Bending HeH₂³⁺

In shape I: Nuclei 1–3, of charges 2, 1, 1, are fixed in the xy plane with R₁₂ = 1.4, R₂₃ = 1.4 and an angle of 60° at 2, which the x axis bisects. The angle opens to 90° in II, 120° in III, 150° in IV and 170° in V. An electron in ℝ³ has H = −½Δ − Σ Zᵢ/rᵢ in atomic units, Zᵢ being the 3 charges and rᵢ its distances to them. How do I, II, III, IV and V rank by the ground energy E, and by E + U with the nuclear repulsion U?

Bounds are rounded outwards (lower ones down, upper ones up). Differences and the percentage come from the printed bounds.

First, each one's point group, its repulsion, and the upper bound from an atomic orbital exp(−Zᵢrᵢ) on the best site:
I (C₂v): U = 5/1.4 is in [3.571428, 3.571429]. Site 1 feels the potential 2/1.4 ≈ 1.43, and gives E ≤ −3.40.
II (Cs): U = 3/1.4 + 2/√3.92 is in [3.153009, 3.153010]. Site 1 feels the potential 1/1.4 + 1/1.98 ≈ 1.22, and gives E ≤ −3.20.
III (Cs): U = 3/1.4 + 2/√5.88 is in [2.967643, 2.967644]. Site 1 feels the potential 1/1.4 + 1/2.42 ≈ 1.13, and gives E ≤ −3.11.
IV (Cs): U = 3/1.4 + 2/2.704592 is in [2.882340, 2.882341]. Site 1 feels the potential 1/1.4 + 1/2.70 ≈ 1.08, and gives E ≤ −3.07.
V (Cs): U = 3/1.4 + 2/2.789345 is in [2.859871, 2.859872]. Site 1 feels the potential 1/1.4 + 1/2.79 ≈ 1.07, and gives E ≤ −3.06.

By Lieb's monotonicity theorem, E can't fall if none of the 3 distances shrinks.
E(I) ≤ E(II): going from one to the other stretches R₁₃ from 1.4 to 1.98.
E(II) ≤ E(III): going from one to the other stretches R₁₃ from 1.98 to 2.42.
E(III) ≤ E(IV): going from one to the other stretches R₁₃ from 2.42 to 2.70.
E(IV) ≤ E(V): going from one to the other stretches R₁₃ from 2.70 to 2.79.

Write E = −k²/2. Relative to −½Δ + k²/2, each k/rᵢ has the eigenvalue 1/n on the nth shell of Sturmians (hydrogen orbitals with exponent k) about its site. Raising these to 1/(N+1) past shell N can only strengthen the attraction, and dropping them only weaken it, so finite matrices enclose E (Birman–Schwinger). The table has these enclosures, and how many of the 10 pairs they order.
N | I | II | III | IV | V | by E | by E+U | time
2 | [−3.79, −2.98] | [−3.69, −2.70] | [−3.67, −2.58] | [−3.67, −2.53] | [−3.67, −2.52] | 0 | 0 | 40 ms
4 | [−3.58, −3.43] | [−3.38, −3.18] | [−3.30, −3.03] | [−3.27, −2.96] | [−3.27, −2.94] | 4 | 4 | 50 ms
6 | [−3.541, −3.487] | [−3.328, −3.252] | [−3.236, −3.137] | [−3.20, −3.08] | [−3.19, −3.06] | 7 | 6 | 0.1 s
8 | [−3.531, −3.504] | [−3.313, −3.275] | [−3.217, −3.168] | [−3.174, −3.117] | [−3.163, −3.103] | 8 | 7 | 0.2 s
12 | [−3.5246, −3.5149] | [−3.304, −3.289] | [−3.206, −3.187] | [−3.161, −3.139] | [−3.149, −3.126] | 9 | 9 | 2.5 s

N = 12 leaves open IV/V in E + U. The ground state is invariant under its point group, and the same shells give a floor ρ under the second invariant level. So an invariant Gaussian trial function with variance σ² has Temple's E ≥ ⟨H⟩ − σ²/(ρ − ⟨H⟩).
IV: 246 functions (2.4 s) give E ≤ ⟨H⟩ ≤ −3.1522193 and σ² ≤ 9.75×10⁻⁵; with ρ = −2.14, E(IV) ≥ −3.1522193 − 9.75×10⁻⁵/1.0122193 ≥ −3.152316.
V: 246 functions (2.3 s) give E ≤ ⟨H⟩ ≤ −3.1401185 and σ² ≤ 9.77×10⁻⁵; with ρ = −2.14, E(V) ≥ −3.1401185 − 9.77×10⁻⁵/1.0001185 ≥ −3.140217.

With the best bounds above, the differences in E are II − I in [0.210, 0.236], III − II in [0.083, 0.117], IV − III in [0.034, 0.054] and V − IV in [0.01200, 0.01220]. So I < II < III < IV < V. The widest enclosure is 5.1% of the least difference between I and V, 0.374683. The differences in E + U are IV − V in [0.01027, 0.01047], III − IV in [0.031, 0.051], II − III in [0.068, 0.103] and I − II in [0.182, 0.208]. So V < IV < III < II < I.